Kambe's coupling scheme for a Heisenberg magnet on a graph of five sites and seven bonds

Site i has spin sᵢ and spin vector Sᵢ (ħ = 1). Find the lowest eigenvalue E₀, and the fields h at which the magnetization jumps when −hΣᵢ Sᵢᶻ is added, for
  (a) H = S₁·S₄ + S₁·S₅ + S₂·S₄ + S₂·S₅ + S₃·S₄ + S₃·S₅ + 3S₄·S₅, with spin 1/2 on sites 1, 2 and 3; 1 on sites 4 and 5
  (b) H = 3S₁·S₄ + 3S₁·S₅ + 3S₂·S₄ + 3S₂·S₅ + 3S₃·S₄ + 3S₃·S₅ + 2S₄·S₅, with all spins 1
  (c) H = S₁·S₄ + S₁·S₅ + S₂·S₄ + S₂·S₅ + S₃·S₄ + S₃·S₅ − S₄·S₅, with all spins 1
  (d) H = 3S₁·S₄ + 3S₁·S₅ + 3S₂·S₄ + 3S₂·S₅ + 3S₃·S₄ + 3S₃·S₅ − S₄·S₅, with spin 1/2 on sites 1, 2 and 3; 3/2 on sites 4 and 5

(a) Let A = S₂ + S₃, B = S₁ + A, C = S₄ + S₅, S = B + C. Then
  H = 3S₄·S₅ + B·C = −(1/2)B² + C² + (1/2)S² − 6.
These squares commute, a group of spin p has the square p(p + 1), and only the triangle rule ties their spins. For each spin of each group, keep the least sum of the terms within it, with the spins of its two parts that reach it:
  For A, spin 0 gives 0; 1 gives 0
  For B, spin 1/2 from (1/2, 0) gives −3/8; 3/2 from (1/2, 1) gives −15/8
  For C, spin 0 gives 0; 1 gives 2; 2 gives 6
  For S, spin 1/2 from (1/2, 0) gives −3/8 + 3/8 = 0; 3/2 from (3/2, 0) gives −15/8 + 15/8 = 0; 5/2 from (3/2, 1) gives −15/8 + 2 + 35/8 = 9/2; 7/2 from (3/2, 2) gives −15/8 + 6 + 63/8 = 12

So E₀ = −6, at total spin 1/2 or 3/2. Minimizing each square separately would give −15/2, 25% too low. The slopes of the lower convex hull of the last line are the fields: the magnetization jumps to 5/2 at h = 9/2 and to 7/2 at h = 15/2.

(b) With the same groups,
  H = 2S₄·S₅ + 3B·C = −(3/2)B² − (1/2)C² + (3/2)S² − 4.
The least partial sums are
  For A, spin 0 gives 0; 1 gives 0; 2 gives 0
  For B, spin 0 from (1, 1) gives 0; 1 from (1, 0) gives −3; 2 from (1, 1) gives −9; 3 from (1, 2) gives −18
  For C, spin 0 gives 0; 1 gives −1; 2 gives −3
  For S, spin 0 from (2, 2) gives −9 − 3 = −12; 1 from (3, 2) gives −18 − 3 + 3 = −18; 2 from (3, 2) gives −18 − 3 + 9 = −12; 3 from (3, 2) gives −18 − 3 + 18 = −3; 4 from (3, 2) gives −18 − 3 + 30 = 9; 5 from (3, 2) gives −18 − 3 + 45 = 24

So E₀ = −18 − 4 = −22, at total spin 1. Minimizing each square separately would give −25, 14% too low. The magnetization jumps to 2 at h = 6, to 3 at h = 9, to 4 at h = 12 and to 5 at h = 15.

(c) With the same groups,
  H = −S₄·S₅ + B·C = −(1/2)B² − C² + (1/2)S² + 2.
The least partial sums are
  For A, spin 0 gives 0; 1 gives 0; 2 gives 0
  For B, spin 0 from (1, 1) gives 0; 1 from (1, 0) gives −1; 2 from (1, 1) gives −3; 3 from (1, 2) gives −6
  For C, spin 0 gives 0; 1 gives −2; 2 gives −6
  For S, spin 0 from (2, 2) gives −3 − 6 = −9; 1 from (3, 2) gives −6 − 6 + 1 = −11; 2 from (3, 2) gives −6 − 6 + 3 = −9; 3 from (3, 2) gives −6 − 6 + 6 = −6; 4 from (3, 2) gives −6 − 6 + 10 = −2; 5 from (3, 2) gives −6 − 6 + 15 = 3

So E₀ = −11 + 2 = −9, at total spin 1. Minimizing each square separately would give −10, 11% too low. The magnetization jumps to 2 at h = 2, to 3 at h = 3, to 4 at h = 4 and to 5 at h = 5.

(d) With the same groups,
  H = −S₄·S₅ + 3B·C = −(3/2)B² − 2C² + (3/2)S² + 15/4.
The least partial sums are
  For A, spin 0 gives 0; 1 gives 0
  For B, spin 1/2 from (1/2, 0) gives −9/8; 3/2 from (1/2, 1) gives −45/8
  For C, spin 0 gives 0; 1 gives −4; 2 gives −12; 3 gives −24
  For S, spin 1/2 from (3/2, 2) gives −45/8 − 12 + 9/8 = −33/2; 3/2 from (3/2, 3) gives −45/8 − 24 + 45/8 = −24; 5/2 from (3/2, 3) gives −45/8 − 24 + 105/8 = −33/2; 7/2 from (3/2, 3) gives −45/8 − 24 + 189/8 = −6; 9/2 from (3/2, 3) gives −45/8 − 24 + 297/8 = 15/2

So E₀ = −24 + 15/4 = −81/4, at total spin 3/2. Minimizing each square separately would give −99/4, 22% too low. The magnetization jumps to 5/2 at h = 15/2, to 7/2 at h = 21/2 and to 9/2 at h = 27/2.